Eleven spin-½ fermions on Haldane's sphere at 2l = 10 with Gaussian repulsion in the n = 1 level, total spin 1/2

N = 11 spin-½ fermions share the 11 orbitals of one Landau level on a sphere, a finite shell with l = 5. That is the value 2l = N − 1 of the ferromagnetic ν = 1 state. With n_m the number of pairs of angular momentum 2l − m (spin triplets for odd m, singlets otherwise), and Haldane's pseudopotentials V_m as coefficients,
H = 0.62 n₀ + 0.539 n₁ + 0.47 n₂ + 0.412 n₃ + 0.363 n₄ + 0.322 n₅ + 0.29 n₆ + 0.264 n₇ + 0.246 n₈ + 0.234 n₉ + 0.228 n₁₀.
These are the rounded values for exp(−r²/8) in the n = 1 Landau level, with r the chord in magnetic lengths ℓ and radius √4. There is no neutralizing background. Bound the lowest energy E with total spin S = 1/2.

After allowing for any numerical error, bounds are rounded outwards (lower ones down, upper ones up), and the certificate's constant down. Gaps come from the printed numbers.

The 11 numbers n_m ≥ 0 sum to 55, of which S(S + 1)/2 + 3N(N − 2)/8 = 75/2 are triplets. Spread evenly over the pair states they give 23.2505, the mean energy of all 104,544 states with S = S_z = 1/2. The best S = 1/2 vector in 10,762 occupation states (6 s) gives E ≤ 22.5249. Gaps to the upper bound are given as shares of the 0.7256 gained below that mean.

Minimizing ⟨H⟩ over mean n_m, under conditions that every state obeys, bounds E from below. The rank-k density multipole has the square G_k = 11 + 2 Σ R_k(m) n_m ≥ 0, where the 6j symbol in R_k(m) = 11(−1)^m{5 5 10−m; 5 5 k} makes it a polynomial in x = (10 − m)(11 − m)/60 − 1: R₁ = x, R₂ = (60 x² + x − 20)/39. The spin density gives G′_k = 33 + 2 (Σ_triplet − 3 Σ_singlet) R_k n_m ≥ 0.
With G₁ alone, the minimum 22.2840 has n₂ = 4.5, n₃ = 37.5 and n₄ = 13, where R₁ ≈ 0.200, −0.067, −0.300 and G₁ = 0.
With G₁ and G₂ alone, the minimum 22.5026 has n₁ = 349/26, n₂ = 17.5, n₅ = 71/6 and n₇ = 955/78, where R₂ ≈ −0.115, −0.446, −0.141, 0.451 and G₁ = G₂ = 0.
With G₁, …, G₃ alone, the minimum 22.5031 has n₀ ≈ 0.675, n₁ ≈ 12.66, n₂ ≈ 16.83, n₅ ≈ 13.73 and n₇ ≈ 11.11, where R₃ ≈ 0.330, −0.462, −0.338, 0.462, −0.047 and G₁ = G₂ = G₃ = 0.
With G₁, …, G₄ alone, the minimum 22.5064 has n₀ = 69/38, n₁ ≈ 9.91, n₂ = 298/19, n₃ ≈ 5.93, n₅ = 227/26 and n₇ ≈ 12.93, where R₄ ≈ 0.154, −0.462, 0.154, 0.410, −0.256, −0.295 and G₁ = G₂ = G₃ = G₄ = 0.
Each row gives the bound, and the multipole that its minimum violates most (relative to its constant term), both from unrounded n_m.
conditions | E ≥ | gap | worst multipole | time
G_k, k ≤ 1 | 22.2840 | 33% | G₂ = −41 | <1 ms
G_k, k ≤ 2 | 22.5026 | 3.1% | G₄ = −9.3 | 1 ms
G_k, k ≤ 3 | 22.5031 | 3.0% | G₄ = −8.9 | 1 ms
G_k, k ≤ 4 | 22.5064 | 2.5% | G₉ = −6.2 | 2 ms
G_k, k ≤ 5 | 22.5064 | 2.5% | G₉ = −6.2 | 2 ms
G_k, k ≤ 6 | 22.5064 | 2.5% | G₉ = −6.2 | 2 ms
G_k, k ≤ 8 | 22.5064 | 2.5% | G₉ = −6.2 | 3 ms
G_k, k ≤ 10 | 22.5067 | 2.5% | G′₅ = −20 | 3 ms
all G_k, G′_k | 22.5085 | 2.3% | all ≥ 0 | 4 ms
Onsager's choice, subtracting the potential's own multipole expansion, gives 22.4905 (gap 4.7%).

A rounded certificate for the full linear program subtracts
0.10842 G₁ + 0.00603 G₂ + 0.0001 G₃ + 0.00027 G₄ + 0.00028 G₉ + 0.00009 G′₅ + 0.00014 (triplets − 75/2)
from H, leaving the constant −1.263820 and pair energies ≥ 0.432219. So E ≥ 55·0.432219 − 1.263820 ≥ 22.5082. The best trial state's excess of 0.0167 over that sits, by unrounded values, in G₂ (51%), G₄ (15%), G₉ (9%), n₆ (8%), G′₅ (8%) and G₃ (4%), with the other 5% in smaller terms. The unrounded certificate, which isn't printed, proves the stronger 22.5085.

For cubic O, O†O + OO† has no three-body part, so it constrains the n_m too. Its positivity for O = a†a†a† (T1: 25 blocks up to 4×4, 50 ms) gives 22.5120 (gap 1.8%). Adding O = a†a†a (T2: 31 blocks up to 11×11, 0.1 s) gives 22.5178 (gap 0.98%). In all, 22.5178 ≤ E ≤ 22.5249, with the lower bound from the run with T2, whose own certificate isn't printed.

The mean n_m for m ≤ 9 at each optimum, and the structure factor from all the unrounded n_m (uncertified):
m | x | spread evenly | linear program | + T1, T2 | best trial
0 | 0.83 | 5.57 | 1.16 | 2.21 | 3.56
1 | 0.50 | 12.95 | 12.60 | 13.00 | 10.55
2 | 0.20 | 4.51 | 13.16 | 6.63 | 6.36
3 | −0.07 | 10.23 | 3.41 | 9.01 | 11.61
4 | −0.30 | 3.45 | 3.18 | 4.63 | 3.60
5 | −0.50 | 7.50 | 11.12 | 8.72 | 8.29
6 | −0.67 | 2.39 | 0 | 2.44 | 2.41
7 | −0.80 | 4.77 | 8.15 | 4.85 | 5.08
8 | −0.90 | 1.33 | 0 | 1.41 | 1.31
9 | −0.97 | 2.05 | 2.22 | 1.92 | 1.98
G_k/11 for k = 1, …, 10, linear program: 0, 0, 0, 0, 1.22, 1.59, 1.44, 0.76, 0, 0.07.
+ T1, T2: 0.00, 0.04, 0.45, 0.39, 0.61, 0.82, 0.83, 0.61, 0.56, 0.59.
Best trial: 0.00, 0.13, 0.65, 0.82, 0.83, 0.68, 0.58, 0.53, 0.51, 0.56.

The same conditions, spin by spin:
S | E ≥ | E ≤
1/2 | 22.5178 | 22.5249
3/2 | 22.5174 | 22.5218
5/2 | 22.5167 | 22.5213
7/2 | 22.5157 | 22.5182
9/2 | 22.5145 | 22.5228
11/2 | 22.5129 | 22.5131
So the ground state has S = 11/2.